A strict-correlation bound on the ground state of four electrons hopping on 5 sites of a honeycomb lattice

A finite lattice model has four spin-½ electrons, at most two per site. Along two unit vectors at 60°, the sites are A (3,0), B (4,0), C (1,1), D (2,1), E (0,2):

      A B
   C D
  E

The Coulomb pair energy 60/r is rounded to w = 60, 35, 23, 17 at squared distances r² = 1, 3, 7, 12. A pair on one site has w = 90. A trap 6r² around D gives the rounded site energies v = A 6, B 18, C 6, D 0, E 18. With n_i counting the particles on site i, the Hamiltonian is Ĥ = T + Σ v_i n_i + W, where W is the total repulsion and T hops with amplitude −t = −15 along the bonds AB, AD, CD, CE. E₀ is its lowest eigenvalue.

Bounds are rounded outwards (lower ones down, upper ones up). Gaps come from the printed numbers.

The pair energies are
   A  B  C  D  E
A 90 60 35 60 23
B    90 23 35 17
C       90 60 60
D          90 35
E             90

Upper bounds. Without hopping, the best configuration (list of occupied sites) is ABCE, with repulsion 60 + 35 + 23 + 23 + 17 + 60 = 218 and site energy 48, so E₀ ≤ 266. A trial vector from diagonalizing 100 states of least |S_z| gives E₀ ≤ 212.29, with ⟨n⟩ = A 0.79, B 0.99, C 0.79, D 0.45, E 0.99 (rounding makes them total 4.01). Gaps are relative to the 53.71 that hopping gains.

Lower bounds. For any potential u, Ĥ = (T + Σ (v_i + u_i) n_i) + (W − Σ u_i n_i). The first part describes free fermions, and is at least the sum of its lowest filled levels, which are rounded down here. The second is classical, and is at least its minimum over the 45 configurations.
1. Take u = 0. The filled levels sum to −2·21.10 − 2·4.16 = −50.52. The classical minimum is 218, at ABCE. So E₀ ≥ 167.48 (gap 83%).
2. Take u = −v, which leaves bare hopping. The filled levels sum to −2·25.99 − 2·15.00 = −81.98. The classical minimum is 218 + 48 = 266, at ABCE. So E₀ ≥ 184.02 (gap 53%).
3. Take the mean field of the trial occupations, Σ_{j≠i} w_ij ⟨n_j⟩ + 45⟨n_i⟩, rounded and shifted: u = (29, 0, 29, 41, 0). The filled levels sum to 2·5.07 + 2·9.25 = 28.64. The classical minimum is 218 − 58 = 160, at ABCE (tied with ABDE and BCDE). So E₀ ≥ 188.64 (gap 44%).
4. Maximize over u, which is Kohn–Sham theory with the strictly correlated functional, and round: u = (22, 0, 22, 34, 0). The filled levels sum to 2·1.05 + 2·7.18 = 16.46. The classical minimum is 218 − 44 = 174, at ABCE (tied with ABDE and BCDE). So E₀ ≥ 190.46 (gap 41%).

Before u is rounded, mixtures of the free ground states and of the classical minima share one density, A 0.81, B 1.00, C 0.81, D 0.38, E 1.00 (uncertified). The determinant of the filled levels is itself a trial state, with energy at most 221.3. The gap of 21.83 has two sources: the trial vector lies 7.04 above step 4's sum of levels and 14.79 above its classical minimum. Eight of the vector's likeliest configurations are
configuration | repulsion W | Σu | W − Σu above its minimum | probability
ABCE | 60 + 35 + 23 + 23 + 17 + 60 = 218 | 44 | 0 | 0.309
ABDE | 60 + 60 + 23 + 35 + 17 + 35 = 230 | 56 | 0 | 0.109
BCDE | 23 + 35 + 17 + 60 + 60 + 35 = 230 | 56 | 0 | 0.109
ABEE | 60 + 23 + 23 + 17 + 17 + 90 = 230 | 22 | 34 | 0.058
BBCE | 90 + 23 + 17 + 23 + 17 + 60 = 230 | 22 | 34 | 0.058
AACE | 90 + 35 + 23 + 35 + 23 + 60 = 266 | 66 | 26 | 0.055
ABCC | 60 + 35 + 35 + 23 + 23 + 90 = 266 | 66 | 26 | 0.055
BBDE | 90 + 35 + 17 + 35 + 17 + 35 = 229 | 34 | 21 | 0.030

Changing the hopping, with u optimized anew and each gap relative to that hopping's gain:
t | E₀ ≥, with u = 0 | E₀ ≥, best u | E₀ ≤ | gap
1 | 229.1 | 261.71 | 265.41 | 627%
3 | 223.9 | 252.14 | 261.41 | 202%
10 | 193.0 | 216.39 | 235.24 | 61%
15 | 167.4 | 190.46 | 212.29 | 41%
30 | 87.6 | 112.56 | 136.91 | 19%
100 | −293.2 | −260.15 | −238.46 | 4.3%